Two-electron density-matrix bounds for 6-methylfulvene (C₇H₈), (8e, 8o)

The model geometry is Cs, with these bond lengths in Å: C1–C2 1.35; C1–C5 1.46; C2–C3 1.45; C3–C4 1.34; C4–C5 1.46; C5–C6 1.34; C6–C7 1.48; C1–H1 1.07; C2–H2 1.08; C3–H3 1.08; C4–H4 1.07; C6–H5 1.08; C7–H6 1.09; C7–H7, C7–H8 1.09. Angles: C4–C5–C1 106°, C6–C5–C1 129°, C2–C1–C5 108°, C7–C6–C5 126°, H1–C1–C5 125°, H4–C4–C5 124°, H5–C6–C5 118°, H2–C2–C1 127°, H3–C3–C4 127°, H6–C7–C6 112°, H7–C7–C6 110°. Dihedrals: H7–C7–C6–C5 −121°, C4–C5–C1–C2 0°, C6–C5–C1–C2 180°, C3–C4–C5–C1 0°, C7–C6–C5–C1 0°, H1–C1–C5–C4 180°, H4–C4–C5–C1 180°, H5–C6–C5–C1 180°, H2–C2–C1–C5 180°, H3–C3–C4–C5 180°, H6–C7–C6–C5 0°. H is the Coulomb Hamiltonian of 8 electrons in the 8 natural orbitals of a ¹A′ CASSCF/6-31G solution, with 21 inner orbitals (20 a′, 1 a″) kept full. This finite model is defined by its integrals in double precision, and its lower bounds say nothing about the continuum.

Orbitals (Cs labels; main atomic weights):
1 (a′): σ(C1–C5); C1 2p 39%, C5 2p 38%
2 (a″): π(C–C); C1/C4 2p 36%, C5 2p 24%, C3 2p 17%
3 (a″): π(C3–C4); C4 2p 31%, C3 2p 30%, C1 2p 22%
4 (a″): π(C1–C2, C5–C6); C6 2p 31%, C2 2p 30%, C5 2p 20%
5 (a″): mixed; C1/C2 2p 33%, C6 2p 32%, C4 2p 15%
6 (a″): π*(C–C); C3 2p 36%, C2 2p 29%, C4 2p 21%
7 (a″): π*(C–C); C5 2p 43%, C6 2p 20%, C1 2p 18%
8 (a′): σ*(C1–C5); C1 2p 31%, C5 2p 30%, C5 2s 19%

The determinant Φ with occupations |22220000⟩ lies at −269.5788 hartree. E is H's lowest singlet eigenvalue, in millihartree (mEh) from there, and −E will be called the correlation energy. How closely does each positivity condition bound E, and what does it forbid?

Energy bounds are rounded outwards (lower ones down, upper ones up). The gaps and percentages that follow come from the printed numbers, and are rounded down where marked ≥.

⟨H⟩ is linear in the one- and two-electron density matrices (the moments), so its minimum under conditions that every state obeys is a lower bound, here certified in interval arithmetic. The minimizing moments are called the optimum. With annihilators a, occupations n = a†a and their total N, ⟨B†B⟩ ≥ 0 for any linear combination B of monomials aa (D), a†a† (Q) or a†a (G). For aaa (T1) or a†aa (T2), the three-electron terms cancel in ⟨B†B + BB†⟩ ≥ 0. The moments are spin-invariant, and obey the sum rules ⟨X(N − 8)⟩ = ⟨XS_z⟩ = 0 for X = 1 or a†a. So the 8 electrons form 10 singlet and 18 triplet pairs, as do the 8 holes. The 616 distinct moments fill blocks of these sizes.
operators | A′ | A″
D, Q, spin 0 | 24 | 12
D, Q, spin 1 | 16 | 12
G, spin 0 | 40 | 24
G, spin 1 | 40 | 24
T1, spin 1/2 | 74 | 94
T1, spin 3/2 | 30 | 26
T2, spin 1/2 | 224 | 288
T2, spin 3/2 | 104 | 120

H couples Φ by V = 74 mEh to a function with occupations |22202000⟩ that lies Δ = 448 above it, so those two alone reach about Δ/2 − √(V² + Δ²/4) = −12. Full CI (924 ¹A′ functions) gives a state Ψ with the leading weights |22220000⟩ 0.855, |22202000⟩ 0.026, |21121100⟩ 0.013, |22022000⟩ 0.013, |22111010⟩ 0.012, |21211010⟩ 0.0094 and occupations 1.981, 1.945, 1.891, 1.880, 0.153, 0.070, 0.062, 0.019. Ψ proves E ≤ −111.091 and is numerically exact, so a lower bound's gap to that is its own slack. Among cheaper upper bounds, CISD (87 functions) gives −101.0, CISDT (299 functions) gives −102.2 and CISDTQ (625 functions) gives −110.77.

In the ladder, Pauli caps each spin orbital at one electron. An eigenvalue is the least value of a condition's mean square over B with coefficients of norm 1, and the last column has those below −10⁻⁵ of the next two conditions, at each optimum.
conditions | E ≥ | gap | gap over −E | seconds | eigenvalues
D | −3264 | 3152.909 | 2838% | 0.2 | Q −2.9, G −12
D+Pauli | −2345 | 2233.909 | 2011% | 0.2 | Q −1.0, G −5.9
DQ | −781 | 669.909 | 603% | 0.3 | G −3.0, T1 −0.50
DG | −130.69 | 19.599 | 18% | 0.4 | Q −0.047, T1 −0.046
DQG | −127.09 | 15.999 | 14% | 0.5 | T1 −0.017, T2 −0.021
DQG+T1 | −115.88 | 4.789 | 4.3% | 1.0 | T2 −0.0054
DQG+T2 | −111.678 | 0.587 | 0.53% | 6.3 | T1 −0.00006
DQG+T1+T2 | −111.675 | 0.584 | 0.53% | 9.2 | –

D alone lets orbital 1 [σ(C1–C5)] hold 3.95 electrons, and Pauli closes 29% of the D gap.

The D+Pauli optimum violates Q, for example on orbital 1 [σ(C1–C5)]. For B = a†₁↑a†₁↓, B†B = (1−n₁↑)(1−n₁↓) = 1 − n₁↑ − n₁↓ + n₁↑n₁↓ has the mean 0.006 in Ψ, but −0.992 in that optimum. In all, Q closes 70% of the D+Pauli gap. Imposing this inequality alone gives E ≥ −2067, or 18% of the gain from Q.

The DQ optimum violates G, for example on orbitals 3 [π(C3–C4)] and 8 [σ*(C1–C5)]. For B = a†₃↑a₈↓, B†B = (1−n₃↑)n₈↓ = n₈↓ − n₃↑n₈↓ has the mean 0.001 in Ψ, but −0.712 in that optimum. In all, G closes 98% of the DQ gap. Imposing this inequality alone gains next to nothing. All of G on these 2 orbitals gives E ≥ −779, or 0.3% of the gain from G.

The DG optimum violates Q, for example on orbitals 3 [π(C3–C4)], 4 [π(C1–C2, C5–C6)] and 5 [mixed]. Take B₁ = a†₅↑a†₅↓, B₂ = a†₄↑a†₄↓ and B₃ = a†₃↑a†₃↓.
rounded mean of | Ψ | DG
B₁†B₁ = (1−n₅↑)(1−n₅↓) = 1 − n₅↑ − n₅↓ + n₅↑n₅↓ | 0.893 | 0.886
B₂†B₂ = (1−n₄↑)(1−n₄↓) = 1 − n₄↑ − n₄↓ + n₄↑n₄↓ | 0.040 | 0.045
B₃†B₃ = (1−n₃↑)(1−n₃↓) = 1 − n₃↑ − n₃↓ + n₃↑n₃↓ | 0.033 | 0.029
B₁†B₂ = a₅↓a₅↑a†₄↑a†₄↓ = a†₄↑a†₄↓a₅↓a₅↑ | −0.157 | −0.184
B₁†B₃ = a₅↓a₅↑a†₃↑a†₃↓ = a†₃↑a†₃↓a₅↓a₅↑ | −0.112 | −0.100
B₂†B₃ = a₄↓a₄↑a†₃↑a†₃↓ = a†₃↑a†₃↓a₄↓a₄↑ | 0.017 | −0.003
For B = B₁ + 3B₂ + 2B₃, the last column gives ⟨B†B⟩ = 0.886 + 9×0.045 + 4×0.029 − 6×0.184 − 4×0.100 − 12×0.003 = −0.133, against 0.199 in Ψ. In all, Q closes 18% of the DG gap. Imposing this 3×3 block alone gives E ≥ −130.67, or 0.6% of the gain from Q. All of Q on these 3 orbitals gives E ≥ −130.66, or 0.8% of that gain.

The DQG optimum violates T1, for example on orbitals 2 [π(C–C)], 4 [π(C1–C2, C5–C6)], 5 [mixed] and 6 [π*(C–C)]. Take B₁ = a₆↑a₅↑a₂↓ and B₂ = a₆↑a₅↑a₄↓ (braces are anticommutators).
rounded mean of | Ψ | DQG
{B₁†, B₁} = n₂↓n₅↑n₆↑ + (1−n₂↓)(1−n₅↑)(1−n₆↑) = 1 − n₂↓ − n₅↑ − n₆↑ + n₂↓n₅↑ + n₂↓n₆↑ + n₅↑n₆↑ | 0.0113 | 0.0075
{B₂†, B₂} = n₄↓n₅↑n₆↑ + (1−n₄↓)(1−n₅↑)(1−n₆↑) | 0.0124 | 0.0021
{B₁†, B₂} = [n₅↑n₆↑ − (1−n₅↑)(1−n₆↑)]a†₂↓a₄↓ = −(1 − n₅↑ − n₆↑)a†₂↓a₄↓ | −0.0060 | −0.0077
In the last column the cross term's size exceeds the Cauchy–Schwarz limit √(0.0075×0.0021) = 0.0040. For B = B₁ + B₂, ⟨B†B + BB†⟩ = 0.0075 + 0.0021 − 2×0.0077 = −0.0058, against 0.0117 in Ψ. In all, T1 closes 70% of the DQG gap. Imposing this 2×2 block alone gives E ≥ −127.03, or 0.5% of the gain from T1. All of T1 on these 4 orbitals gives E ≥ −126.64, or 4.0% of that gain.

The DQG optimum violates T2, for example on orbitals 5 [mixed] and 6 [π*(C–C)]. For B = a†₆↓a₆↑a₅↑, {B†, B} = n₅↑n₆↑(1−n₆↓) + (1−n₅↑)(1−n₆↑)n₆↓ = n₆↓ + n₅↑n₆↑ − n₅↑n₆↓ − n₆↑n₆↓ has the mean 0.006 in Ψ, but −0.004 in that optimum. In all, T2 closes 96% of the DQG gap. Imposing this inequality alone gives E ≥ −126.93, or 1.0% of the gain from T2. All of T2 on these 2 orbitals gives E ≥ −126.92, or 1.1% of that gain.

The DQG+T1 optimum violates T2, for example on orbitals 1 [σ(C1–C5)], 2 [π(C–C)], 3 [π(C3–C4)], 7 [π*(C–C)] and 8 [σ*(C1–C5)]. Take B₁ = a†₇↓a₈↑a₃↑, B₂ = a†₇↓a₈↑a₂↑ and B₃ = a†₈↓a₈↑a₁↑.
rounded mean of | Ψ | DQG+T1
{B₁†, B₁} = n₃↑(1−n₇↓)n₈↑ + (1−n₃↑)n₇↓(1−n₈↑) = n₇↓ − n₃↑n₇↓ + n₃↑n₈↑ − n₇↓n₈↑ | 0.017175 | 0.018329
{B₂†, B₂} = n₂↑(1−n₇↓)n₈↑ + (1−n₂↑)n₇↓(1−n₈↑) | 0.015748 | 0.017599
{B₃†, B₃} = n₁↑n₈↑(1−n₈↓) + (1−n₁↑)(1−n₈↑)n₈↓ | 0.001197 | 0.001166
{B₁†, B₂} = [(1−n₇↓)n₈↑ − n₇↓(1−n₈↑)]a†₃↑a₂↑ = −(n₇↓ − n₈↑)a†₃↑a₂↑ | −0.003939 | −0.004799
{B₁†, B₃} = −[n₈↑ + (1−n₈↑)]a†₃↑a†₈↓a₇↓a₁↑ = −a†₃↑a†₈↓a₇↓a₁↑ | −0.002663 | −0.003456
{B₂†, B₃} = −[n₈↑ + (1−n₈↑)]a†₂↑a†₈↓a₇↓a₁↑ = −a†₂↑a†₈↓a₇↓a₁↑ | 0.002769 | 0.003817
For B = 3B₁ − 4B₂ + 22B₃, the last column gives ⟨B†B + BB†⟩ = 9×0.018329 + 16×0.017599 + 484×0.001166 + 24×0.004799 − 132×0.003456 − 176×0.003817 = −0.001919, against 0.241567 in Ψ. In all, T2 closes 88% of the DQG+T1 gap. Imposing this 3×3 block alone gains next to nothing. All of T2 on these 5 orbitals gains next to nothing.

The optima's moments, here and above, are uncertified. In this selection, n with no arrow counts both spins, and S is an orbital's spin.
rounded mean of | Ψ | DQG+T1+T2 | DQG+T1 | DQG | DQ
n₁ | 1.981 | 1.980 | 1.977 | 1.975 | 1.000
n₂ | 1.945 | 1.944 | 1.944 | 1.940 | 1.000
n₃ | 1.891 | 1.889 | 1.882 | 1.876 | 1.000
n₄ | 1.880 | 1.878 | 1.874 | 1.866 | 1.000
n₅ | 0.153 | 0.156 | 0.166 | 0.173 | 1.000
n₆ | 0.070 | 0.071 | 0.072 | 0.077 | 1.000
n₇ | 0.062 | 0.063 | 0.063 | 0.068 | 1.000
n₈ | 0.019 | 0.020 | 0.021 | 0.025 | 1.000
a†₅↑a†₅↓a₄↓a₄↑ | −0.157 | −0.158 | −0.159 | −0.175 | 0.751
a†₅↑a†₅↓a₃↓a₃↑ | −0.112 | −0.112 | −0.109 | −0.100 | −0.341
a†₆↑a†₆↓a₃↓a₃↑ | −0.081 | −0.081 | −0.081 | −0.093 | −0.006
S₅·S₆ | −0.021 | −0.021 | −0.019 | −0.020 | −0.267
S₅·S₇ | −0.020 | −0.020 | −0.018 | −0.017 | −0.015

So −111.675 ≤ E ≤ −111.091. CISD provably holds at least 101.0/127.09 ≥ 79.4% of the correlation energy by DQG, and 101.0/111.675 ≥ 90.4% by DQG+T1+T2.